The lowest π level of charges 10 and −1 at R = 0.88, by local energies

In atomic units and in the 3D continuum, one electron has h = −∇²/2 − 10/r₁ + 1/r₂, with the two centres fixed 0.88 apart. Bound its lowest energy E with angular momentum 1 about the axis.

Final and intermediate bounds are rounded outwards (lower ones down, upper ones up), with their coefficients and those of P rounded in the safe direction. Gaps come from the printed bounds.

1. One centre. Dropping 1/r₂ leaves an atom, whose lowest level here has n = 2: E ≥ −10²/8 = −12.5.

2. Separation. Put ξ = (r₁ + r₂)/0.88, η = (r₂ − r₁)/0.88, x = (1 − η)/2 and ψ = ρe^(iφ)·(ξ + c)^σ·e^(βη − pξ)P(x), with σ = 7.92/(2p) − 2. Then hψ/ψ + 2p²/0.88² = (GP/P − f)/(2r₁r₂), where y = 1/(ξ + c),
f = σ[2pc + σ + 3 − 2(p(c² − 1) + c(σ + 1))y + (σ − 1)(c² − 1)y²] and GP = x(1 − x)(4(p² − β²)P + 4βP′ − P″) + (1 − 2x)((4β − 9.68)P − 2P′).
By Barta's inequality, P > 0 and GP ≥ P·max f prove that h, at angular momentum 1, is at least −2p²/R², with R the distance between the centres. P comes from the power series, and a polynomial is nonnegative on [0, 1] if its coefficients' running sums are. Here ρ and φ are cylindrical coordinates.
At p = 2.14, σ = 7.92/4.28 − 2 ≈ −0.14953, and c = 0.9 gives f ≤ −1.002 + 0.108y − 0.032y² ≤ −0.954 for 0 < y ≤ 1/1.9.
With β = 2.2, P = 1 has GP + 0.954P = 0.074 + 0.7184x + 1.0416x², with running sums 0.074, 0.7924, 1.834.
So E ≥ −2·2.14²/0.88² = −11449/968 ≥ −11.8275.
At p = 2.111, σ = 7.92/4.222 − 2 ≈ −0.12411, and c = 0.85 gives f ≤ −0.8023 + 0.0394y − 0.0387y² ≤ −0.7922 for 0 < y ≤ 1/1.85.
With β = 2.4, P = 1 + 0.356x has GP + 0.7922P = 0.0002 + 0.0404272x − 0.002362896x² + 1.856438896x³, with running sums 0.0002, 0.0406272, 0.038264304, 1.8947032.
So E ≥ −2·2.111²/0.88² ≥ −11.5091.
At p = 2.109, σ = 7.92/4.218 − 2 ≈ −0.12233, and c = 0.85 gives f ≤ −0.7906 + 0.0394y − 0.0381y² ≤ −0.7804 for 0 < y ≤ 1/1.85.
With β = 2, P = 1 − 0.45x + 0.02x² has GP + 0.7804P = 0.0004 + 0.036344x − 0.0077018x² + 0.58921628x³ − 0.03583048x⁴, with running sums 0.0004, 0.036744, 0.0290422, 0.61825848, 0.582428.
So E ≥ −2·2.109²/0.88² ≥ −11.4873.
At p = 2.107, σ = 7.92/4.214 − 2 ≈ −0.12055, and c = 0.84 gives f ≤ −0.7738 + 0.0286y − 0.0397y² ≤ −0.7686 for 0 < y ≤ 1/1.84.
With β = 2, P = 1 − 0.456x + 0.01x² − 0.016x³ has GP + 0.7686P = 0.0006 + 0.0013944x − 0.000624976x² + 0.035315336x³ + 0.284537304x⁴ + 0.028124736x⁵, with running sums 0.0006, 0.0019944, 0.001369424, 0.03668476, 0.321222064, 0.3493468.
So E ≥ −2·2.107²/0.88² ≥ −11.4656.

3. A trial state. Take ρe^(iφ)·e^(−2.15ξ)Y with Y = 1 + 2.4η + 3.5η² + 2.3η³. The volume element is (ξ² − η²)dξ dη. So for charges Z₁ and Z₂ and a decay rate w in ξ, ⟨h⟩ = 2⟨w²(ξ² − 1) + (1 − η²)Y′²/Y² − R(Z₁ + Z₂)ξ − R(Z₁ − Z₂)η⟩/(R²⟨ξ² − η²⟩), with separate averages over ξ and η. The prefactor is harmonic, so it only changes the weights. The weight (ξ² − 1)e^(−4.3ξ) on ξ > 1 gives ⟨ξ⟩ = 3439/2279 and ⟨ξ²⟩ ≈ 2.403716. Also
Y² = 1 + 4.8η + 12.76η² + 21.4η³ + 23.29η⁴ + 16.1η⁵ + 5.29η⁶ and (1 − η²)Y′² = 5.76 + 33.6η + 76.36η² + 63η³ − 34.51η⁴ − 96.6η⁵ − 47.61η⁶.
The weight (1 − η²)Y² has mean 30451/7875 on |η| < 1, and gives ⟨η⟩ = 18695/30451, ⟨η²⟩ ≈ 0.4418932 and ⟨(1 − η²)Y′²/Y²⟩ = 82986/30451. So
⟨h⟩ ≈ 2(2.15²·1.403716 + 2.725231 − 7.92·1.508995 − 9.68·0.6139371)/(0.88²(2.403716 − 0.4418932)), and ⟨h⟩ ≤ −11.4271.

Result: −11.4656 ≤ E ≤ −11.4271. Relative to the trial state's total binding, 11.4271, the gaps are 9.4% (one centre), 3.5% (P of degree 0), 0.72% (P of degree 1), 0.53% (P of degree 2) and 0.34% (P of degree 3). Numerical separation gives −11.4584 (uncertified), 0.0072 above the lower bound and 0.0313 below the upper. At p = 2.107, the best functions of ξ and η would have max f ≈ −0.76907 and min GP/P ≈ −0.76371 (uncertified), where the proof has −0.7686 for both.
With the centres' own energy −10/0.88, the total lies between −22.8293 and −22.7907, at least 10.2907 below the separated limit −25/2.

Second case. One electron has h = −∇²/2 − 10/r₁ + 1/r₂, with the two centres fixed 1.3 apart.

1. One centre. As in the last case.

2. Separation. Put ξ = (r₁ + r₂)/1.3, η = (r₂ − r₁)/1.3, x = (1 − η)/2 and ψ = ρe^(iφ)·(ξ + c)^σ·e^(βη − pξ)P(x), with σ = 11.7/(2p) − 2. Then hψ/ψ + 2p²/1.3² = (GP/P − f)/(2r₁r₂), where y = 1/(ξ + c),
f = σ[2pc + σ + 3 − 2(p(c² − 1) + c(σ + 1))y + (σ − 1)(c² − 1)y²] and GP = x(1 − x)(4(p² − β²)P + 4βP′ − P″) + (1 − 2x)((4β − 14.3)P − 2P′).
At p = 3.159, σ = 11.7/6.318 − 2 ≈ −0.14815, and c = 0.89 gives f ≤ −1.2555 + 0.0301y − 0.0353y² ≤ −1.2490 for 0 < y ≤ 1/1.89.
With β = 3.1, P = 1 − 0.33x has GP + 1.2490P = 0.009 + 0.079954x + 0.87342508x² + 0.48745092x³, with running sums 0.009, 0.088954, 0.96237908, 1.44983.
So E ≥ −2·3.159²/1.3² = −11.8098.
At p = 3.154, σ = 11.7/6.308 − 2 ≈ −0.14521, and c = 0.89 gives f ≤ −1.2297 + 0.0306y − 0.0345y² ≤ −1.2229 for 0 < y ≤ 1/1.89.
With β = 3.7, P = 1 + 0.86x + 0.28x² has GP + 1.2229P = 0.0029 + 0.000558x + 0.07809104x² + 0.11409888x³ + 4.19135808x⁴, with running sums 0.0029, 0.003458, 0.08154904, 0.19564792, 4.387006.
So E ≥ −2·3.154²/1.3² ≥ −11.7725.

3. A trial state. Take ρe^(iφ)·e^(−3.2ξ)Y with Y = 1 + 3η + 6η² + 10η³ + 7η⁴. The weight (ξ² − 1)e^(−6.4ξ) on ξ > 1 gives ⟨ξ⟩ = 1579/1184 and ⟨ξ²⟩ = 17367/9472. Also
Y² = 1 + 6η + 21η² + 56η³ + 110η⁴ + 162η⁵ + 184η⁶ + 140η⁷ + 49η⁸ and (1 − η²)Y′² = 9 + 72η + 315η² + 816η³ + 1248η⁴ + 792η⁵ − 788η⁶ − 1680η⁷ − 784η⁸.
The weight (1 − η²)Y² has mean 19154/1155 on |η| < 1, and gives ⟨η⟩ = 340/471, ⟨η²⟩ ≈ 0.5564480 and ⟨(1 − η²)Y′²/Y²⟩ ≈ 4.731196. So
⟨h⟩ ≈ 2(3.2²·0.833509 + 4.731196 − 11.7·1.333615 − 14.3·0.7218684)/(1.3²(1.833509 − 0.5564480)), and ⟨h⟩ ≤ −11.7315.

Result: −11.7725 ≤ E ≤ −11.7315. Relative to the trial state's total binding, 11.7315, the gaps are 6.6% (one centre), 0.67% (P of degree 1) and 0.35% (P of degree 2). Numerical separation gives −11.7602 (uncertified). At p = 3.154, the best functions of ξ and η would have max f ≈ −1.22313 and min GP/P ≈ −1.21006 (uncertified), where the proof has −1.2229 for both.
With the centres' own energy −10/1.3, the total lies between −19.4649 and −19.4238, at least 6.9238 below the separated limit −25/2.